A one-dimensional cluster ABCD with contact forces

The real line holds one particle A of mass 5, one particle B of mass 5, one particle C of mass 1 and one particle D of mass 5. H = Σpᵢ²/2mᵢ + Σgᵢⱼδ(xᵢ − xⱼ) over six pairs (ħ = 1), where g(AB) = −2, g(AC) = 1, g(AD) = −2, g(BC) = −4, g(BD) = −1 and g(CD) = −1. Is ABCD stable, and where is the bottom E of its spectrum?

Decimal bounds, including those on the margin of stability, are rounded outwards (lower ones down, upper ones up). Percentages come from the printed bounds.

A pair of reduced mass μ has the cusp exp(−κ|x|), with κ = −μg: κ(AB) = 2 × 5/2 = 5, κ(AC) = −1 × 5/6 = −5/6, κ(AD) = 2 × 5/2 = 5, κ(BC) = 4 × 5/6 = 10/3, κ(BD) = 1 × 5/2 = 5/2 and κ(CD) = 1 × 5/6 = 5/6. So AB is bound at −½ × 5 × 2 = −5, AD is bound at −½ × 5 × 2 = −5, BC is bound at −½ × 10/3 × 4 = −20/3, BD is bound at −½ × 5/2 × 1 = −5/4 and CD is bound at −½ × 5/6 × 1 = −5/12.

Hall–Post: the internal kinetic energy is the sum of the pairs' relative ones with weights (mᵢ + mⱼ)/16, and each weight divides that pair's energy. Dropping the AC repulsion leaves E ≥ −5/(5/8) − 5/(5/8) − (20/3)/(3/8) − (5/4)/(5/8) − (5/12)/(3/8) = −332/9 ≥ −36.8889.

Barta: E is at least the least Hψ/ψ of any positive ψ. The product ψ of the six cusps cancels every δ, and decays in each gap at the rate a = Σκ of the pairs spanning it. With vᵢ = −∂ᵢ ln ψ/mᵢ, the twelve orderings up to reflection have
ordering | a | v | Hψ/ψ = −Σ½mv² | probability
ABCD | 55/6, 10, 25/3 | −11/6, −1/6, 5/3, 5/3 | −605/36 | 0.0493
ABDC | 55/6, 10, 10/3 | −11/6, −1/6, 4/3, 10/3 | −665/36 | 0.1232
ACBD | 55/6, 85/6, 25/3 | −11/6, −5, 7/6, 5/3 | −125/4 | 0.0348
ACDB | 55/6, 85/6, 65/6 | −11/6, −5, 2/3, 13/6 | −135/4 | 0.0267
ADBC | 55/6, 15/2, 10/3 | −11/6, 1/3, 5/6, 10/3 | −575/36 | 0.1642
ADCB | 55/6, 15/2, 65/6 | −11/6, 1/3, −10/3, 13/6 | −935/36 | 0.0505
BACD | 65/6, 10, 25/3 | −13/6, 1/6, 5/3, 5/3 | −725/36 | 0.0417
BADC | 65/6, 10, 10/3 | −13/6, 1/6, 4/3, 10/3 | −785/36 | 0.1042
BCAD | 65/6, 15/2, 25/3 | −13/6, 10/3, −1/6, 5/3 | −875/36 | 0.0556
BDAC | 65/6, 85/6, 10/3 | −13/6, −2/3, 13/6, 10/3 | −1085/36 | 0.0736
CABD | 10/3, 85/6, 25/3 | −10/3, −13/6, 7/6, 5/3 | −995/36 | 0.0956
CBAD | 10/3, 15/2, 25/3 | −10/3, −5/6, −1/6, 5/3 | −515/36 | 0.1806
The least value, in ACDB, proves E ≥ −135/4 = −33.7500. The probabilities go as 1/Πa, and averaging with their unrounded values gives E ≤ −20.9348.

The v need not be a gradient. Squaring ∂ᵢ + mᵢvᵢ proves E ≥ −max Σ½mv² whenever the separation speeds of two neighbours, before and after their exchange, add up to at least −2g: 4 for AB, −2 for AC, 4 for AD, 8 for BC, 2 for BD and 2 for CD. The optimum rounds to this, with v reversed and negated in mirror images.
ordering | v | Σ½mv²
ABCD | −1.95, −0.4, 2.37, 1.87 | 21.45695
ABDC | −2.02, −0.03, 1.29, 3.79 | 21.54555
ACBD | −1.37, −4.44, 0.79, 1.48 | 21.5853
ACDB | −1.34, −4.23, 0.43, 1.74 | 21.4667
ADBC | −1.98, 0.21, 0.89, 4.39 | 21.52755
ADCB | −1.78, 0.21, −2.45, 2.05 | 21.53875
BACD | −2.25, 0.2, 1.44, 1.76 | 21.53705
BADC | −2.08, −0.07, 1.5, 3.18 | 21.50945
BCAD | −1.98, 2.93, −0.31, 1.7 | 21.5587
BDAC | −1.83, −0.58, 1.85, 2.74 | 21.5233
CABD | −2.95, −1.88, 0.86, 1.61 | 21.5165
CBAD | −4.25, −1.16, 0.1, 1.91 | 21.5405
In CBAD, for instance, CB has 3.09 + 4.91 = 8 with BCAD, BA has 1.26 + 2.74 = 4 with CABD and AD has 1.81 + 2.19 = 4 with CBDA. Hence E ≥ −21.5853.

For an upper bound, let the rate in a gap depend freely on the two groups that it separates: a = 9.3 for A–BCD, 10.6 for B–ACD, 3.7 for C–ABD, 8.7 for D–ABC, 10.5 for AB–CD, 13.3 for AC–BD and 8.3 for AD–BC.
ordering | probability, rounded to sum to 1 | v | Σ½mv² | contacts Σga
ABCD | 0.0509 | −1.86, −0.24, 1.8, 1.74 | 17.98 | −18.6 − 42 − 8.7 = −69.3
ABDC | 0.1197 | −1.86, −0.24, 1.36, 3.7 | 20.26 | −18.6 − 10.5 − 3.7 = −32.8
ACBD | 0.0402 | −1.86, −4, 0.92, 1.74 | 26.33 | 9.3 − 53.2 − 8.7 = −52.6
ACDB | 0.0330 | −1.86, −4, 0.54, 2.12 | 28.61 | 9.3 − 13.3 − 10.6 = −14.6
ADBC | 0.1514 | −1.86, 0.2, 0.92, 3.7 | 17.71 | −18.6 − 8.3 − 14.8 = −41.7
ADCB | 0.0528 | −1.86, 0.2, −2.3, 2.12 | 22.63 | −18.6 − 8.3 − 42.4 = −69.3
BACD | 0.0447 | −2.12, 0.02, 1.8, 1.74 | 20.43 | −21.2 + 10.5 − 8.7 = −19.4
BADC | 0.1050 | −2.12, 0.02, 1.36, 3.7 | 22.71 | −21.2 − 21 − 3.7 = −45.9
BCAD | 0.0565 | −2.12, 2.3, −0.08, 1.74 | 21.47 | −42.4 + 8.3 − 17.4 = −51.5
BDAC | 0.0829 | −2.12, −0.54, 1.92, 3.7 | 28.03 | −10.6 − 26.6 + 3.7 = −33.5
CABD | 0.1010 | −3.7, −1.92, 0.92, 1.74 | 25.75 | 3.7 − 26.6 − 8.7 = −31.6
CBAD | 0.1619 | −3.7, −0.92, −0.08, 1.74 | 16.55 | −14.8 − 16.6 − 17.4 = −48.8
The unrounded entries give E ≤ −21.1582, and sums of 3, 8 and 24 such functions give −21.1950, −21.2739 and −21.3079 (0.85 s).

Against E ≤ −21.3079, relative gaps are 73% for Hall–Post, 58% for Barta and 1.0% for the unrounded v, whose bound is −21.5276 (20 ms). Dropping the AC repulsion lowers that to −23.859. Uncertified, the optimum's multipliers (and the trial state) give probability 0.138 (0.154) to CBAD, 0.133 (0.142) to ADBC and 0.115 (0.117) to ABDC, the trial state's three likeliest orderings, while ⟨δ⟩ is 5.99 (5.92) for AB, 2.03 (2.20) for AC, 6.02 (6.01) for AD, 3.43 (3.38) for BC, 4.87 (4.93) for BD and 2.47 (2.50) for CD.

The same bound on the fragments gives thresholds of at least −14.3640 for C + ABD, −35/3 for AD + BC, at least −10.2397 for D + ABC, at least −9.9408 for A + BCD, −65/12 for AB + CD, at least −5.0174 for B + ACD and −5/4 for AC + BD. So ABCD is stable, by at least 6.9439, or about 33% of |E|.